Moment hierarchy for the transverse-field Ising antiferromagnet on the Shastry–Sutherland lattice, J = (1, 0.6), h = 0.8

Spins 1/2 with Pauli matrices X, Y, Z sit on the infinite Shastry–Sutherland lattice (a square lattice with orthogonal diagonal dimers, equivalent to the tiling 3².4.3.4). Its 2D cell has four sites (A1 to A4), and A2(−1,0) is A2 shifted by (−1,0) cells. Each cell's ten bonds form two symmetry classes:
class 1, J₁ = 1: A1–A2, A1–A2(−1,0), A1–A3, A1–A3(0,1), A2–A4, A2–A4(0,1), A3–A4, A3–A4(−1,0) (making a connected net)
class 2, J₂ = 0.6: A1–A4(−1,1), A2–A3 (making dimers)
H = Σ J ZᵢZⱼ − h Σ Xᵢ counts each bond once, with h = 0.8. Bound the ground-state energy per site, e.

Bounds and proved ranges are rounded outwards (lower ends down, upper ends up). Gaps and percentages come from the printed numbers.

Let z₁, z₂ be the means of ⟨ZZ⟩ over each class and x that of ⟨X⟩ over the sites. Then e = 2z₁ + 0.3 z₂ − 0.8 x. Squares give a first bound. Products are symmetrized, so that anticommuting strings cancel, and a string outside H is bounded by ±1.
Call A1 site 0 and A2, A3, A2(−1,0), A3(0,1), A4(−1,1) sites 1 to 5, with T₁ = Z₀Z₁+Z₀Z₂+Z₀Z₃+Z₀Z₄, T₂ = Z₀Z₅ and T₃ = X₀. For V = −2.45 − 0.6 T₁ − 0.23 T₂ + T₃,
  0 ≤ V² = 6.0025 + 2.94 T₁ + 1.127 T₂ − 4.9 T₃ + 0.36 T₁² + 0.276 T₁T₂ − 1.2 T₁T₃ + 0.0529 T₂² − 0.46 T₂T₃ + T₃².
On average T₁ = 4z₁, T₂ = z₂, T₃ = x, T₁² ≤ 14 + 2z₂, T₁T₂ ≤ 2 + 2z₁, T₁T₃ = 0, T₂² = 1, T₂T₃ = 0 and T₃² = 1, so 12.312 z₁ + 1.847 z₂ − 4.9 x ≥ −12.6474.
Multiplying by 0.1624 gives e ≥ −2.05394 + R, with the remainder R = 0.00054 z₁ + 0.00005 z₂ − 0.00424 x (rounded away from zero). Since z₁ ≥ −1, z₂ ≥ −1 and x ≤ 1, R ≥ −0.00483. So e ≥ −2.0588.

Any state bounds e from above. These repeat a unit along the given cell vectors, perhaps with commuting or disjoint gates on top, so that interval arithmetic can evaluate them on the infinite lattice.
optimized unit | repeated by | e ≤
four unentangled spins | (1,0) (0,1) | −1.7941
four spins with 10 commuting gates exp(−iθSᶻSᶻ), one a bond, in local axes | (1,0) (0,1) | −1.7947
one 16-site cluster | (2,0) (0,2) | −1.7946
one 16-site cluster joined by three 4-site gates | (2,0) (1,−2) | −1.7948

The matrix ⟨P†Q⟩ over any list of operators is positive semidefinite in every state. A ground state averaged over symmetries keeps its energy, so entries can be equated under translations and 8 point operations, and many vanish or coincide by spin symmetries and time reversal. Optimizing over the remaining entries, or moments, is a semidefinite program, whose dual certificate is verified in interval arithmetic. The list is centred on A1, with 1 included, and reach is the sum of an operator's sites' distances from the centre, in bonds. For example, with A1, A2, A4(−1,1), A3 as sites 0 to 3, the matrix's real part includes
P \ Q | Z₀ | Z₁ | Z₂ | Z₃ | iY₀
Z₀ | 1 | z₁ | z₂ | z₁ | x
Z₁ | z₁ | 1 | ⟨Z₁Z₂⟩ | z₂ | 0
Z₂ | z₂ | ⟨Z₁Z₂⟩ | 1 | ⟨Z₁Z₂⟩ | 0
Z₃ | z₁ | z₂ | ⟨Z₁Z₂⟩ | 1 | 0
iY₀ | x | 0 | 0 | 0 | 1

rung | operators added (how many) | moments | e ≥ | relative gap to −1.7948 | uncertified z₁, z₂, x | seconds
1 | X, Y, Z to reach 1 (18); H's own bond strings to reach 1 (5) | 28 | −1.8169 | 1.2% | −0.93, 0.92, 0.29 | <0.1
2 | X, Y, Z to reach 2 (51); H's own bond strings to reach 2 (8) | 94 | −1.8079 | 0.73% | −0.93, 0.92, 0.27 | <0.1
3 | other Pauli strings on bonds to reach 2 (64) | 345 | −1.7959 | 0.061% | −0.94, 0.94, 0.24 | 0.1
4 | products of spins two steps apart to reach 2 (162) | 1308 | −1.7952 | 0.022% | −0.94, 0.94, 0.24 | 1
5 | H's own bond strings to reach 3 (22); three-spin products to reach 3 (675) | 6748 | −1.7949 | 0.0056% | −0.94, 0.94, 0.24 | 120
Three-spin products live on connected triples.

Starting from rung 4's −1.7952, each group of operators is either dropped or extended by one shell, and the extensions' gains were used to choose rung 5:
operators | e ≥ if dropped | next reach (how many) | moments | e ≥ if extended
X, Y, Z | −1.7953 | 3 (99) | 1931 | −1.7952
H's own bond strings | −1.7953 | 3 (22) | 1487 | −1.7951
other Pauli strings on bonds | −1.7956 | 3 (176) | 2518 | −1.7950
products of spins two steps apart | −1.7959 | 3 (324) | 2962 | −1.7950
three-spin products | absent | 2 (270) | 1465 | −1.7949

Rung 5 raises the −2.0588 worked out above to −1.7949, with a separate certificate that isn't printed. So −1.7949 ≤ e ≤ −1.7948. Diagonalizing 16 sites with periods (2,0) (0,2) gives an uncertified −1.7948. Minimizing and maximizing a mean under rung 4 and e ≤ −1.7948 bounds it too.
symmetry-averaged mean | rung 5, uncertified | best trial state | proved range
z₁ | −0.943 | −0.943 | −0.950 to −0.935
z₂ | 0.942 | 0.942 | 0.933 to 0.949
x | 0.239 | 0.239 | 0.225 to 0.256
ZZ on A1–A4(−1,0) (2 steps) | 0.942 | not run | 0.934 to 0.949
ZZ on A1–A4 (2 steps) | 0.942 | not run | 0.933 to 0.949
ZZ on A1–A2(0,−1) (3 steps) | −0.942 | not run | −0.950 to −0.933
ZZ on A1–A1(1,1) (3 steps) | 0.942 | not run | not run
ZZ on A1–A4(1,1) (4 steps) | 0.942 | not run | not run

At other values of h, rung 4 and a state with commuting gates, its repeating unit and angles chosen afresh for each row, give these bounds, beside the rung's uncertified means:
h | e ≥ | e ≤ | relative gap | z₁ | z₂ | x | ZZ on A1–A4(−1,0)
0.2 | −1.7059 | −1.7058 | 0.0059% | −1.00 | 1.00 | 0.06 | 1.00
0.4 | −1.7237 | −1.7235 | 0.012% | −0.99 | 0.99 | 0.12 | 0.99
0.6 | −1.7533 | −1.7531 | 0.011% | −0.97 | 0.97 | 0.18 | 0.97
1 | −1.8497 | −1.8487 | 0.054% | −0.91 | 0.91 | 0.30 | 0.91
1.2 | −1.9173 | −1.9151 | 0.11% | −0.86 | 0.86 | 0.37 | 0.86
1.6 | −2.0946 | −2.0873 | 0.35% | −0.74 | 0.72 | 0.52 | 0.73